Sums of squares for a spin-½ chain with XYY, YZY and X terms

Each site n ∈ ℤ has a spin ½, with Pauli matrices Xₙ, Yₙ, Zₙ, and

H = Σₙ [XₙYₙ₊₁Yₙ₊₂ − YₙZₙ₊₁Yₙ₊₂ + Xₙ].

Bound the ground-state energy per site, e, by writing H as a constant plus squares.

Bounds are rounded outwards (lower ones down, upper ones up). Gaps come from the printed numbers.

Term by term, e ≥ −3. Anticommuting terms do better: (X₁Y₂Y₃ − Y₂Z₃Y₄ + X₂)² = 3, so e ≥ −√3 ≥ −1.733.

A square A†A has a nonnegative mean, and a Pauli string's lies in [−1, 1]. Write ≃ for equality once summed over translates.
A = 10 + 6X₃ + 4X₁Y₂Y₃ + 3X₂Y₃Y₄ − 6Y₂Z₃Y₄ has A†A = 197 + 120X₃ + 36Z₂X₃ + 80X₁Y₂Y₃ + 60X₂Y₃Y₄ − 120Y₂Z₃Y₄ ≃ 197 + 120X₁ + 36Z₁X₂ + 140X₁Y₂Y₃ − 120Y₁Z₂Y₃.
B = 7 + 4X₃ − 2Z₃X₄ + 3X₁Y₂Y₃ − 4Y₂Z₃Y₄ has B†B = 94 + 56X₃ − 28Z₃X₄ + 42X₁Y₂Y₃ − 56Y₂Z₃Y₄ ≃ 94 + 56X₁ − 28Z₁X₂ + 42X₁Y₂Y₃ − 56Y₁Z₂Y₃.
The summand of H is then ≃ 0.00515 A†A + 0.0066 B†B − 1.63495 + 0.0124 X₁ − 0.0006 Z₁X₂ + 0.0018 X₁Y₂Y₃ − 0.0124 Y₁Z₂Y₃, so e ≥ −1.63495 − 0.0124 − 0.0006 − 0.0018 − 0.0124 = −1.66215.

Matrix-product states of bond dimension χ give e ≤ −1.336 (χ = 2), −1.406 (χ = 4) and −1.411 (χ = 8 to 32). From its unrounded means, the best has ⟨A†A⟩ = 32.8 and ⟨B†B⟩ = 10.4. With their weights these contribute 0.169 + 0.069 = 0.238 to its excess of about 0.251 over −1.66215, and the leftover strings the rest. The best product state found has −1.128, which puts the correlation energy at about 0.283. Gaps to −1.411 below are fractions of that.

A semidefinite program finds the best squares built from all strings, of limited length, in a window of sites, with leftover terms of H bounded by their size:

most factors | most sites spanned | window | strings | e ≥ | gap | time
1 | 1 | 4 | 13 | −3 | 561% | 0.01 s
1 | 1 | 12 | 37 | −3 | 561% | 0.02 s
2 | 2 | 4 | 40 | −1.567 | 55% | 0.02 s
2 | 2 | 10 | 112 | −1.516 | 37% | 0.3 s
2 | 3 | 6 | 100 | −1.462 | 18% | 0.1 s
3 | 3 | 4 | 112 | −1.547 | 48% | 0.1 s
3 | 3 | 6 | 208 | −1.441 | 11% | 2 s
2 | 3 | 10 | 184 | −1.449 | 13% | 2 s

So −1.441 ≤ e ≤ −1.411. The lower bound comes from the row (3, 3, 6), by a separate certificate that is not printed. The row (2, 3, 6) falls from −1.462 to −1.484 when the squares may not use XₙYₙ₊₁ anywhere, −1.481 without YₙYₙ₊₁, −1.478 without Yₙ, −1.472 without ZₙYₙ₊₂, −1.471 without XₙZₙ₊₁, −1.470 without YₙZₙ₊₁, −1.468 without Zₙ and −1.467 without ZₙZₙ₊₁. Other strings, which it uses no more than these, were not tested.

uncertified mean | best row's optimum | trial state
XₙYₙ₊₁Yₙ₊₂ | −0.347 | −0.356
YₙZₙ₊₁Yₙ₊₂ | 0.515 | 0.419
Xₙ | −0.577 | −0.636
ZₙXₙ₊₁ | 0.333 | 0.341